Young-diagram inequalities for an SU(3) strip with four sites and two triangles per cell

For each n ∈ ℤ, the sites aₙ, bₙ, cₙ and dₙ have three states (colours), P swaps two sites, and

H = Σₙ [P(aₙ, bₙ) + P(aₙ, cₙ) + P(aₙ, aₙ₊₁) + P(bₙ, cₙ) + P(bₙ, dₙ) + P(cₙ, dₙ)].

Bound the ground-state energy per cell, e, in exact rationals.

Bounds and percentage ranges are rounded outwards (lower ends down, upper ends up), but values after ≈ are rounded to the nearest. The gap and percentages come from the printed bounds.

Averaged over n, let x = ⟨P(aₙ, bₙ) + P(aₙ, cₙ)⟩/2, y = ⟨P(aₙ, aₙ₊₁)⟩, z = ⟨P(bₙ, cₙ)⟩ and u = ⟨P(bₙ, dₙ) + P(cₙ, dₙ)⟩/2, so that e = 2x + y + z + 2u. A block here is two groups of sites, with one coupling inside each and one between them. The sum P(A) of all swaps in a group equals Σ(column − row) over the boxes of its Young diagram, which has at most three rows and is written by row lengths. The swaps across are P(A; B) = P(A ∪ B) − P(A) − P(B), and α⊗β → γ gives the diagrams of A, B and A ∪ B. A block's lowest level, averaged over its images under the lattice's symmetries, is a linear inequality on the means, and a linear program combines these.

Single bonds give x ≥ −1, y ≥ −1, z ≥ −1 and u ≥ −1, so e ≥ −2 − 1 − 1 − 2 = −6. Such blocks of three gain nothing in x, y, z and u alone.

Blocks of four sites:
- P(a₁, d₁; b₁, c₁) is least for [11]⊗[2] → [211], at −2 + 1 − 1 = −2, tied with [2]⊗[11] → [211] and [2]⊗[2] → [22], so x + u ≥ −1 (the last optimum had −2).
Then e = 2(x + u) + y + z ≥ −2 − 1 − 1 = −4. An optimal point is x = 0, y = −1, z = −1, u = −1. Such blocks of five or six gain nothing in x, y, z and u alone.

All two-group blocks of up to six among nine consecutive sites (ordered a₁, b₁, c₁, d₁, a₂, …), with 18 unknowns, stay at −4.

From above, take products of antisymmetrized blocks. A swap is −1 inside one, and between blocks its mean is the chance of equal colours. Periods of 1, 2 and 3 cells were searched.
- Single sites, repeated every two cells: give colour 1 to a₁, d₁, b₂, colour 2 to b₁, a₂, d₂ and colour 3 to c₁, c₂. Then x = 0, y = 0, z = 0 and u = 0, so e ≤ 0.
- Pairs, repeated every two cells: antisymmetrize b₁c₁ in colours {1, 2}, a₂b₂ in colours {1, 2} and c₂d₂ in colours {1, 3}; give colour 3 to a₁, d₁. Then x = (2×0 − 1 + 1/4)/4 = −3/16, y = 0, z = (−1 + 1/4)/2 = −3/8 and u = (2×0 − 1 + 1/4)/4 = −3/16, so e ≤ −9/8 = −1.125.
- Up to three sites, repeated every three cells: antisymmetrize a₁a₂a₃ in a singlet, b₁c₁d₁ in a singlet, b₂c₂d₂ in a singlet and b₃c₃d₃ in a singlet. Then x = 1/3, y = (−2×1 + 1/3)/3 = −5/9, z = −1 and u = −1, so e ≤ −26/9 ≈ −2.8889.

Numerically, weighted clusters of 9 sites certify e ≥ −3.610 (0.7 s for the best cluster tried), and a matrix-product state of bond dimension 32 certifies e ≤ −3.336 (3 s). The gap between the rational bounds −4 and −26/9 is 1.11, about 21% of the best upper bound's depth below the infinite-temperature energy of 2. By the numerical bounds, the rational lower bound's own error is 35 to 60% of that gap.

The matrix-product state has x = −0.0771, y = −0.5171, z = −0.9996 and u = −0.8328 (uncertified). Its excess over −4, which includes its own error, is the sum of each inequality's slack times its multiplier:

inequality | slack | multiplier | product
x + u ≥ −1 | 0.0901 | 2 | 0.1802
y ≥ −1 | 0.4829 | 1 | 0.4829
z ≥ −1 | 0.0004 | 1 | 0.0004

These products, from the rounded means, add up to 0.6635.

With coupling J on the u bonds, e = 2x + y + z + 2Ju. Other blocks then matter too:
- P(a₁, b₂, c₂, a₃; a₂) is least for [22]⊗[1] → [221], at −2 − 0 = −2, tied with [31]⊗[1] → [311], so x + y ≥ −1.
- P(b₁, c₁, a₂; a₁) is least for [21]⊗[1] → [211], at −2 − 0 = −2, so 2x + y ≥ −2.

J | optimal x, y, z, u | e ≥
0 to 1/2 | −1, 0, −1, 0 | −3
1/2 to 4 | 0, −1, −1, −1 | −2 − 2J